Lower bounds from spin-reflection positivity for a C₁₁H₁₁ radical with one square in the Pariser–Parr–Pople model

The molecule is C₁₁H₁₁, with the SMILES [CH2]C(=C)C=C1C=C(C=C)C1=C. Its 11 carbons, numbered in that order, have one π orbital each, and the 11 bonds are 1–2–3, 4–5–6–7–8–9, 10–11, 2–4, 5–10 and 7–10. The Hamiltonian is H = −t Σ hᵢⱼ + U Σ nᵢ↑nᵢ↓ + Σ Vᵢⱼ(nᵢ − 1)(nⱼ − 1), where hᵢⱼ = Σσ (c†ᵢσ cⱼσ + h.c.) hops along a bond. Here t = 2.4 eV and U = 8 eV. The geometry is idealized as flat, with bonds of 1.4 Å, regular rings, radial bonds from the rings and 120° angles in the chains; 1–2–4–5, 2–4–5–10 and 10–7–8–9 are trans. The last sum has each pair of atoms once. At r Å apart, Vᵢⱼ is the screened form U/(2√(1 + 0.6117r²)) rounded to 0.01 eV, which at the shortest distances gives 2.70 eV at 1.40 Å, 2.17 eV at 1.98 Å and 1.87 eV at 2.42 Å.

E(M) is the lowest energy of this finite lattice model with 11 π electrons and Sᶻ = M, that is, with total spin at least M. We certify these energies and the spin gap.

Bounds are rounded outwards (lower ones down, upper ones up), unless marked ≈. Differences and percentages come from the printed numbers.

Atoms 1, 3, 4, 6, 8 and 10 form one sublattice, against five in the other, and we start from half the difference, M = 1/2. Exchange particles and holes for the down spins, with a sign on one sublattice. A state becomes a 462×462 matrix W, indexed by the occupations a of six up electrons and b of six down holes. H acts as L(W) = TW + WT + D∘W, where T is the spinless hopping, ∘ multiplies entries, and D(a, b) = ½Σᵢⱼ Vᵢⱼ(aᵢ − bᵢ)(aⱼ − bⱼ) with Vᵢᵢ = 8 eV. Moving one electron from atom 1 to 2 costs D = 8 − 2.7 = 5.3 eV. The matrix V has no eigenvalue below 4.57 eV, so the cross term −a·Vb is minus a Gram matrix.

Replacing a Hermitian W by |W| can't raise that term and changes no other, so some lowest state has W₀ ⪰ 0 (Lieb). If W ≻ 0 and L(W) ⪰ eW, then E(1/2) tr(W₀W) = tr(W₀L(W)) ≥ e tr(W₀W). This matrix form of Barta's bound needs only 462×462 factorizations for 213,444 amplitudes. The Hückel levels are ±5.738, ±4.251, ±2.923, ±1.730, ±0.913 and 0 eV. W = 1 has L(W) = 2T, so the lowest six give e ≈ 2×(−15.555) = −31.110 eV. The best determinant found gives −17.76082 eV and a converged Lanczos vector −19.64851 eV. Errors below are measured from the latter, as shares of the correlation energy between the two, 1.88769 eV.

The matrix exp(−βT) is a projected spin-density-wave state, and multiplying its entries by exp(−gD), a Jastrow factor, keeps it positive (β and g are in 1/eV). With tr W² = 1 and δ = 10⁻⁷ added to the diagonal, the largest e and the Rayleigh quotient bracket E(1/2) (a dash is below −100):

β | g = 0 | g = 0.02 | g = 0.05 | g = 0.07 | g = 0.1
0.2 | [−22.2, −16.2] | [−22.6, −15.6] | [−23.3, −14.5] | [−23.8, −13.7] | [−24.6, −12.4]
0.4 | [–, −18.1] | [−54, −18.3] | [−20.9, −18.3] | [−21.1, −18.0] | [−21.9, −17.2]
0.5 | [–, −18.0] | [−81, −18.5] | [−24.4, −18.83] | [−20.59, −18.72] | [−21.3, −18.1]
1 | [–, −17.1] | [–, −18.0] | [−49, −18.97] | [−34, −19.25] | [−28.0, −19.20]
2 | [–, −16.7] | [–, −17.7] | [−83, −18.73] | [−66, −19.11] | [−51, −19.20]
5 | [–, −16.5] | [–, −17.5] | [–, −18.6] | [–, −19.03] | [–, −19.15]

The best lower bound here, at β = 0.5 and g = 0.07, errs by 50%, and the best upper bound, at β = 1 and g = 0.07, by 21%. The latter state's own lower bound is worse than that of W = 1. Lanczos vectors grown from W = 1 needn't be positive, so δ is tuned for their lower bounds.

steps | least eigenvalue of W | δ | E(1/2) ≥ | error | E(1/2) ≤ | error
4 | −0.03 | 0.1 | −24.42 | 253% | −16.384 | 173%
8 | −0.01 | 0.1 | −21.91 | 120% | −19.075 | 30%
12 | −0.007 | 0.1 | −25.21 | 295% | −19.521 | 6.8%
16 | −0.002 | 0.03 | −26.07 | 340% | −19.626 | 1.2%
24 | −2×10⁻⁴ | 0.003 | −23.86 | 223% | −19.64800 | 0.027%
32 | −3×10⁻⁵ | 10⁻⁴ | −20.15 | 27% | −19.64850 | 0.00053%

After 102 Lanczos steps, W's eigenvalues begin 0.843, 0.291, 0.215, 0.195 and 0.184, and one of the 462 is below 10⁻⁷. With δ = 10⁻⁹ it proves −19.64852 ≤ E(1/2) ≤ −19.64851 eV, in 2.9 s. Other sectors go the same way.

M | size of W | free electrons | E(M) ≥ | E(M) ≤ | E(M) − E(M − 1)
1/2 | 462 | −31.110 | −19.6486 | −19.6485 | –
3/2 | 330 | −29.284 | −18.5809 | −18.5808 | [1.0676, 1.0678]
5/2 | 165 | −25.824 | −16.5379 | −16.5378 | [2.0429, 2.0431]
7/2 | 55 | −19.978 | −12.8710 | −12.8709 | [3.6668, 3.6670]
9/2 | 11 | −11.476 | −7.4062 | −7.4061 | [5.4647, 5.4649]
11/2 | 1 | 0.000 | 0.0000 | 0.0000 | [7.4061, 7.4062]

So the ground state is a doublet, and the lowest state of higher spin is 1.0676 to 1.0678 eV above it, against 1.826 eV for free electrons.